Ground state of 30 particles with the Riesz repulsion 1/r² in a 2D harmonic trap

30 identical classical particles move in 2 dimensions, each with the energy U = ρ²/2 at distance ρ from the centre. Each of the 435 pairs adds v = 1/r², with r the straight-line distance. Enclose the lowest energy E₀ over all configurations.

Bounds are rounded outwards (lower ones down, upper ones up). Gaps come from the printed bounds.

The tangent in r² at r = 2.79 gives v ≥ 0.25693 − 0.016504r² (rounded outwards). As Σ_pairs r² ≤ 30 Σρ², each particle is left with U − 0.49512ρ² ≥ 0, and E₀ ≥ 111.7. A regular 30-gon at ρ = 2.94 has the distances 0.615, 1.223, 1.817, 2.392, 2.94, 3.456, 3.934, 4.37, 4.757, 5.092, 5.372, 5.592, 5.752, 5.848, 5.88. Unrounded, they give v = 2.647, 0.6691, 0.3029, 0.1748, 0.1157, 0.08372, 0.06460, 0.05237, 0.04419, 0.03856, 0.03466, 0.03198, 0.03023, 0.02924, 0.02892, with U = 4.3218, so E₀ ≤ 259.7.

The best of 600 numerical descents (5 mirror lines), with its particles grouped by ρ, and with distances and energies from the unrounded positions:
particles | ρ | azimuths φ (°) | nearest r | ΣU | Σv within
5 | 0.855 | 24 96 168 240 312 | 1.005 | 1.827 | 6.843
10 | 1.78 to 1.97 | 24 60 96 132 168 204 240 276 312 348 | 1.11 to 1.17 | 17.571 | 11.612
15 | 2.94 to 3.15 | 0 24 48 72 96 120 144 168 192 216 240 264 288 312 336 | 1.19 to 1.24 | 68.205 | 15.254
Pairs between rows add 17.994 (1 with 2), 9.007 (1 with 3), 26.891 (2 with 3). The total, verified and rounded up, gives E₀ ≤ 175.21.

Let K(x, x′) = Σ_m K_m(ρ, ρ′) cos m(φ − φ′). If each K_m is a positive semidefinite form in a few functions of ρ, then Σ_ij K, with i = j included, is a sum of squares. Subtracting it and sharing the one-body terms among the pairs gives E₀ ≥ 435 min [v − 2K(x, x′) + W(x) + W(x′)] with W = [U − K(x, x)]/29. With functions adapted to the trial configuration above, a semidefinite program picks K at sampled positions, and the minimum is then bounded rigorously on small cells, and far out by the growth of U. Its dual, the relaxed optimum, is a pair distribution that no configuration need have. The table gives its (uncertified) particle count and mean ρ in zones cut midway between the rows above. Gaps are relative to 30a|v′(a)| = 43.1, with a = 1.18 the median nearest distance.
functions for m = 0, 1, … | relaxed optimum | lower bound | gap | seconds
4 2 2 1 1 1 | 4.85 at 0.58, 19.38 at 2.05, 5.77 at 3.07 | 149.7 | 59% | 6.4
5 3 3 2 2 2 1 1 | 7.89 at 1.02, 4.96 at 1.85, 17.15 at 2.76 | 163.4 | 27% | 7.1
7 5 5 4 3 3 3 2 2 1 1 1 | 5.27 at 0.91, 11.25 at 1.89, 13.48 at 3 | 172.49 | 6.3% | 8.5
9 7 7 6 6 5 5 4 4 3 3 3 2 2 2 1 1 1 | 6.27 at 0.93, 9.99 at 1.99, 13.74 at 3.06 | 174.69 | 1.2% | 21
11 9 9 8 8 8 7 7 6 6 5 5 4 4 4 3 3 3 2 2 2 1 1 1 | 5.67 at 0.89, 10.44 at 1.96, 13.89 at 3.05 | 174.83 | 0.88% | 50

A harmonic costs nothing on a thin ring where its own sum vanishes. On the trial's largest row, the unrounded angles give Σ_ij cos m(φ − φ′) = 0, 0, 0, 0, 0.01, 0, 0, 0, 0, 0.04, 0, 0, 0, 0 for m = 1 to 14. Of the best kernel's gap of 0.38 (with shares from unrounded values), 14% is the trial's Σ_ij K, led by m = 0 (12%). Passing from sampled positions to whole cells loses 53%, and the rest is pairs above the minimum.

The number n of particles with ρ < 2.4375 is 15 in the trial and 16.11 in the best kernel's relaxed optimum. Once n is fixed, pairs with two, one or no particles there can have separate minima. For n = 15 a new kernel gives 105 × 0.400545 + 225 × 0.402258 + 105 × 0.403293 ≥ 174.91. One more kernel is made for n = 0 to 14 together and one for n = 16 to 30 together (142 s in all), and each n takes the best bound from any kernel, the earlier ones included:
n | E, at least
0 to 10 | 175.27
11 | 175.19
12 | 175.11
13 | 175.04
14 | 174.96
15 | 174.91
16 to 17 | 174.89
18 to 19 | 174.88
20 to 21 | 174.87
22 to 24 | 174.86
25 to 26 | 174.85
27 to 28 | 174.84
29 to 30 | 174.83
Bounds above 175.21 rule out all but n = 11 to 30 for a ground state. In all, 174.83 ≤ E₀ ≤ 175.21, a gap of 0.88% against the tangent's 147%.